Building Bazley's bound for ¹A₁g, ³Eu and ¹Eu in He₄H⁷⁺ (centred square, R = 1.25 bohr)

Two electrons move in the continuum around fixed nuclei: He(1), He(2), He(3) and He(4) go round a square, at a distance R from H at its centre, where R = 1.25. In atomic units Ĥ = h₁ + h₂ + 1/r₁₂, with h = −∇²/2 − 1/r_H − 2/r_He(1) − 2/r_He(2) − 2/r_He(3) − 2/r_He(4). Energies omit the nuclear repulsion, 4·2/1.25 + 4·4/1.7678 + 2·4/2.5 ≈ 18.651. The point group is D4h, with H at (0, 0, 0) and He(1) at (1.25, 0, 0) and the others placed by symmetry. In each of the sectors ¹A₁g (totally symmetric), ³Eu (transforming like x) and ¹Eu, the levels are E₀ ≤ E₁ ≤ …, with each multiplet counted once. Which configurations carry the lower bound on E₀?

Bounds are rounded outwards (lower ones down, upper ones up). Gaps and percentages come from the printed numbers.

The states of h below −1.72 are counted by the eigenvalues above 1 of its Birman–Schwinger kernel. Expanding that in 1925 Sturmians, with a bound on the rest, shows that eigenvalue number 33 is at most 0.976, so there are only 32: 6×a₁g + 6×eu + 2×b₁g + 3×a₂u + 2×b₂g + 2×eg + b₂u + b₁u + a₂g. Gaussian orbitals |i⟩ approximate those, and eg + 2×eu + a₁g more, marked °, allow for correlation. Bounds on their residuals prove h ≥ Σ eᵢ|i⟩⟨i| − 1.72(1 − P), where P projects on all 39. These are the main ones used below, with their radius about the centre of charge, their mean inverse distance from each kind of centre (which shows where they sit) and their e:

orbital | √⟨r²⟩ | ⟨1/r_H⟩ | ⟨1/r_He(1)⟩ | e
1a₁g | 1.06 | 1.35 | 0.87 | −6.823
1eu | 1.33 | 0.87 | 0.94 | −5.834
1b₁g | 1.45 | 0.76 | 1.00 | −5.173
2a₁g | 1.44 | 1.32 | 0.80 | −4.368
1a₂u | 1.4 | 0.87 | 0.63 | −4.279
1b₂g | 1.7 | 0.67 | 0.64 | −3.657
3a₁g | 2.0 | 0.61 | 0.54 | −3.224
2eu | 2.0 | 0.60 | 0.65 | −2.973
3eu | 2.3 | 0.62 | 0.54 | −2.947
5eu | 3.7 | 0.40 | 0.35 | −1.835
7eu° | 2.6 | 0.84 | 0.62 | −1.025

Without repulsion a configuration has its bare energy, the sum of its e. A state with an electron outside P is only known to lie above −6.823 − 1.72 = −8.543, a ceiling on every bound from these orbitals. Bazley's projection restores part of the repulsion: by Cauchy–Schwarz, 1/r₁₂ is at least the operator that is (Q r₁₂ Q)⁻¹ on a set Q of configurations and 0 elsewhere, so that replacement lowers every level. A bound is set either by an eigenvalue of the matrix inside Q or by something left outside. Q starts from the lowest configuration. Each later step adds the lowest one outside if that holds the bound down, and otherwise the one that gains most at that step. The first few give a certificate: with their bare energies D on a diagonal and a rounded matrix M ≥ Q r₁₂ Q, completing squares in D + M⁻¹ − x leaves as many negative ones as there are eigenvalues below x. That is done with the exact M⁻¹ and shown rounded, without terms under 0.0005, and rounding M and x can leave it a little below the table's row for the same configurations. The conclusions use each table's last row, and not these short certificates.

¹A₁g has 7·8/2 (a₁g⊗a₁g) + 8·9/2 (eu⊗eu) + 2·3/2 (b₁g⊗b₁g) + 3·4/2 (a₂u⊗a₂u) + 2·3/2 (b₂g⊗b₂g) + 3·4/2 (eg⊗eg) + 1·2/2 (b₂u⊗b₂u) + 1·2/2 (b₁u⊗b₁u) + 1·2/2 (a₂g⊗a₂g) = 85 configurations. From above, 128 correlated Gaussians give −12.7873, which leaves 0.8587 to recover from bare (1a₁g)².

added to Q | its bare energy | bound set by | E₀ ≥ | recovered
(1a₁g)² | −6.823 − 6.823 = −13.646 | Q's matrix | −12.919 | 84.7%
(1eu)² | −5.834 − 5.834 = −11.668 | Q's matrix | −12.882 | 89.0%
1a₁g 2a₁g | −6.823 − 4.368 = −11.191 | Q's matrix | −12.858 | 91.8%
(2a₁g)² | −4.368 − 4.368 = −8.736 | Q's matrix | −12.853 | 92.3%
(1a₂u)² | −4.279 − 4.279 = −8.558 | Q's matrix | −12.848 | 92.9%
1eu 3eu | −5.834 − 2.947 = −8.781 | Q's matrix | −12.844 | 93.4%
1a₁g 3a₁g | −6.823 − 3.224 = −10.047 | Q's matrix | −12.841 | 93.7%
all 85 |  | Q's matrix | −12.819 | 96.3%

For the first three, with x = −12.86:

rows of M | rows of M⁻¹, to four decimals | diagonal of D + M⁻¹ − x
1.376  −0.407  0.355 | 0.8120  0.1638  −0.1425 | 0.0260
−0.407  1.664  −0.406 | 0.1638  0.6749  0.1387 | 1.8669
0.355  −0.406  1.556 | −0.1425  0.1387  0.7114 | 2.3804

The quadratic form is about 2.380(v₃ − 0.060v₁ + 0.058v₂)² + 1.859(v₂ + 0.093v₁)² + 0.0015v₁². Outside Q nothing is below (1b₁g)² at −10.346, so E₀ ≥ −12.86, against the table's −12.858.

³Eu has 7·8 (a₁g⊗eu) + 8·2 (eu⊗b₁g) + 8·2 (eu⊗b₂g) + 8·1 (eu⊗a₂g) + 3·3 (a₂u⊗eg) + 3·1 (eg⊗b₂u) + 3·1 (eg⊗b₁u) = 111 configurations. From above, 256 correlated Gaussians give −12.0654, which leaves 0.5916 to recover from bare 1a₁g 1eu.

added to Q | its bare energy | bound set by | E₀ ≥ | recovered
1a₁g 1eu | −6.823 − 5.834 = −12.657 | Q's matrix | −12.121 | 90.6%
1eu 2a₁g | −5.834 − 4.368 = −10.202 | Q's matrix | −12.102 | 93.8%
1eu 1b₁g | −5.834 − 5.173 = −11.007 | Q's matrix | −12.096 | 94.8%
1a₁g 3eu | −6.823 − 2.947 = −9.770 | Q's matrix | −12.092 | 95.5%
1eu 1b₂g | −5.834 − 3.657 = −9.491 | Q's matrix | −12.089 | 96.0%
2a₁g 3eu | −4.368 − 2.947 = −7.315 | Q's matrix | −12.087 | 96.3%
1a₁g 5eu | −6.823 − 1.835 = −8.658 | Q's matrix | −12.086 | 96.5%
all 111 |  | Q's matrix | −12.076 | 98.2%

For the first three, with x = −12.097:

rows of M | rows of M⁻¹, to four decimals | diagonal of D + M⁻¹ − x
1.865  −0.402  −0.254 | 0.5682  0.1120  0.0581 | 0.0082
−0.402  1.952  0.170 | 0.1120  0.5379  −0.0292 | 2.4329
−0.254  0.170  2.156 | 0.0581  −0.0292  0.4730 | 1.5630

The quadratic form is about 2.433(v₂ + 0.046v₁ − 0.012v₃)² + 1.563(v₃ + 0.038v₁)² + 0.0008v₁². Outside Q nothing is below 1a₁g 2eu at −9.796, so E₀ ≥ −12.097, against the table's −12.096.

¹Eu has 7·8 (a₁g⊗eu) + 8·2 (eu⊗b₁g) + 8·2 (eu⊗b₂g) + 8·1 (eu⊗a₂g) + 3·3 (a₂u⊗eg) + 3·1 (eg⊗b₂u) + 3·1 (eg⊗b₁u) = 111 configurations. From above, 256 correlated Gaussians give −11.7421, which leaves 0.9149 to recover from bare 1a₁g 1eu.

added to Q | its bare energy | bound set by | E₀ ≥ | recovered
1a₁g 1eu | −6.823 − 5.834 = −12.657 | Q's matrix | −11.882 | 84.7%
1eu 1b₁g | −5.834 − 5.173 = −11.007 | Q's matrix | −11.850 | 88.2%
1a₁g 3eu | −6.823 − 2.947 = −9.770 | Q's matrix | −11.832 | 90.2%
1eu 1b₂g | −5.834 − 3.657 = −9.491 | Q's matrix | −11.826 | 90.8%
1a₁g 5eu | −6.823 − 1.835 = −8.658 | Q's matrix | −11.822 | 91.3%
1a₁g 7eu° | −6.823 − 1.025 = −7.848 | Q's matrix | −11.816 | 91.9%
1eu 3a₁g | −5.834 − 3.224 = −9.058 | Q's matrix | −11.811 | 92.5%
all 111 |  | Q's matrix | −11.789 | 94.9%

For the first three, with x = −11.833:

rows of M | rows of M⁻¹, to four decimals | diagonal of D + M⁻¹ − x
1.290  −0.367  −0.291 | 0.8559  0.2066  0.0975 | 0.0319
−0.367  1.467  0.114 | 0.2066  0.7341  −0.0102 | 1.5601
−0.291  0.114  2.314 | 0.0975  −0.0102  0.4449 | 2.5079

The quadratic form is about 2.508(v₃ + 0.039v₁ − 0.004v₂)² + 1.560(v₂ + 0.133v₁)² + 0.0007v₁². Outside Q nothing is below 1eu 2a₁g at −10.202, so E₀ ≥ −11.833, against the table's −11.832.

Taking out of the full Q every configuration with an orbital of one symmetry lowers the bounds by:

orbitals | ¹A₁g | ³Eu | ¹Eu
a₁g | 0.827 (to bare (1a₁g)²) | 0.581 (to bare 1a₁g 1eu) | 0.868 (to bare 1a₁g 1eu)
eu | 0.048 | 0.581 (to bare 1a₁g 1eu) | 0.868 (to bare 1a₁g 1eu)
b₁g | 0.004 | 0.009 | 0.036
b₂g | 0.001 | 0.004 | 0.011
a₂u | 0.006 | 0.002 | 0.006
eg | 0.002 | 0.002 | 0.007
b₂u | under 0.001 | under 0.001 | under 0.001
b₁u | under 0.001 | under 0.001 | under 0.001
a₂g | under 0.001 | under 0.001 | under 0.001

The full bounds took 37 s. In the vector that attains each (uncertified), the slack comes from the projected repulsion and from replacing h by e. Those two parts reach from the unrounded bound up to that vector's own true energy, and so need not add up to the gap to the Gaussians' upper bound. That gap is also given relative to the ionization energy (the ion's ground energy, from a separate trial function, less this level's upper bound: −6.821 + 12.787 = 5.966 for ¹A₁g, −6.821 + 12.065 = 5.244 for ³Eu, −6.821 + 11.742 = 4.921 for ¹Eu).

sector | leading weights | true − projected repulsion | ⟨h₁ + h₂⟩ − bare | gap
¹A₁g | (1a₁g)² 0.977, (1eu)² 0.014, 1a₁g 2a₁g 0.0065 | 0.8110 − 0.7758 = 0.0352 | 0.0034 | 0.0317 (0.53%)
³Eu | 1a₁g 1eu 0.994, 1eu 2a₁g 0.0026, 1eu 1b₁g 0.0020 | 0.5747 − 0.5676 = 0.0071 | 0.0041 | 0.0106 (0.20%)
¹Eu | 1a₁g 1eu 0.972, 1eu 1b₁g 0.022, 1a₁g 3eu 0.0028 | 0.8693 − 0.8151 = 0.0542 | 0.0042 | 0.0469 (0.95%)